Diffusion coefficient of a lattice gas whose particles have two internal states

Each site of an infinite chain is empty (0) or holds one particle, in state X or Y. Strings of adjacent sites change at these rates, which add where two rules make the same change:
X0 ⇌ 0X: 4 both ways
XY ⇌ YX: 2 both ways
X ⇌ Y: 1/2 forward, 3/2 back
XY ⇌ YY: 1 forward, 3 back
YX ⇌ YY: 1 forward, 3 back
In equilibrium the sites are independent, and 0, X, Y have probabilities 1/5, 3/5, 1/5. Particles are conserved, so there is no gap: if nothing else is conserved, hydrodynamics predicts that a wave of small wave number k relaxes at the rate Dk². Bound the Green–Kubo coefficient D.

Bounds are rounded outwards (lower ones down, upper ones up). Percentages come from the printed bounds, and the one after “at least” is rounded down.

The density is 4/5, and the particle number's variance per site is χ = 4/25. By the Varadhan–Spohn formula, Dχ is the infimum of ΣPc(d + δG)². The sum is over the forward moves, of probability P, rate c and particle displacement d, and δG is the change in any weighted count G of local patterns. G = 0 gives Dχ ≤ (3/25)(4) = 12/25, so D ≤ 3.

Upper bounds. Let N count a pattern, with * for any site. Scaling one count optimally removes b²/A, where b = ΣPc·d·δG and A = ΣPc·δG². For G = N(XY) − N(YX), the flux Pc splits by (d, δG), apart from (0, 0), as (0, −2): 6/625, (0, −1): 93/625, (0, 1): 9/125, (1, 0): 192/625, (1, 1): 96/625, (1, 2): 12/625. The distinct gains from a pattern of up to 3 sites that contains no 0, alone or less its mirror image:
G | b | A | D ≤
N(XY) | 12/125 | 276/625 | 2.870
N(XXY) | 36/625 | 0.2843 | 2.928
N(XYY) | 12/625 | 0.2908 | 2.993
N(XY) − N(YX) | 24/125 | 306/625 | 2.530
N(XXY) − N(YXX) | 72/625 | 0.3289 | 2.748
N(XYY) − N(YYX) | 24/625 | 0.1799 | 2.949
Together, N(XY) − N(YX) and N(XXY) − N(YXX) have A = [[7650,1440], [1440,5139]]/15625 and b = (24/125, 72/625). The weights −A⁻¹b = (−0.344, −0.254) remove b·A⁻¹b, and give D ≤ 2.405.

Lower bounds. Take other reversible rates a, of either sign, on the same moves, such that forward minus backward rates in a window equal h(window less its last site) − h(window less its first). Then ΣPa·δG = 0 for every G, and Cauchy–Schwarz gives Dχ ≥ (ΣPad)²/Σ(Pa²/c).
With each rule padded to 2 sites (an odd extra site goes on the right), take a = 4 for X0→0X (c = 4), 3 for XY→YX (c = 2), 1 for XY→YY (c = 3/2), −1 for YX→YY (c = 1), and otherwise 0. Here c counts only the rules as padded. Then h = 4[X], where brackets test a pattern. So Dχ ≥ (12/25)²/(61/50), and D ≥ 72/61.
With each rule padded to 3 sites (an odd extra site goes on the right), take a = 12 for X00→0X0 (c = 4), 12 for X0X→0XX (c = 4), 12 for X0Y→0XY (c = 4), 4 for XY0→YX0 (c = 2), 3 for XYX→YXX (c = 2), 3 for XYY→YXY (c = 2), 2 for 0XX→0YX (c = 1/2), 2 for 0XY→0YY (c = 1/2), −2 for XX0→XY0 (c = 1/2), −2 for YX0→YY0 (c = 3/2), −1 for YXX→YYX (c = 3/2), −1 for YXY→YYY (c = 3/2), 1 for XYX→YYX (c = 1), 1 for XYY→YYY (c = 1), and otherwise 0. Here c counts only the rules as padded. Then h = 12[X*] − 2[XX] − 2[XY] + 6[YX] + 6[YY]. So Dχ ≥ (36/25)²/(814/125), and D ≥ 810/407.

Optimizing over all patterns, or all such rates, within a window:
sites | independent choices of a | D ≥ | D ≤ | seconds
2 | 2 | 1.181 | 2.530 | <0.01
3 | 6 | 1.993 | 2.392 | 0.01
4 | 19 | 2.130 | 2.353 | 0.2
5 | 55 | 2.259 | 2.344 | 0.8
6 | 168 | 2.291 | – | 1

So 2.291 ≤ D ≤ 2.344, a width of 2.3% of the upper bound. The uncorrelated estimate G = 0 is too high by at least 27%. With the same rates at other densities (a on 5 sites, G on 4):
density | bound from G = 0 | D ≥ | D ≤
4/13 | 3.000 | 2.758 | 2.782
4/7 | 3.000 | 2.511 | 2.566
12/13 | 3.000 | 2.104 | 2.228
36/37 | 3.000 | 2.036 | 2.174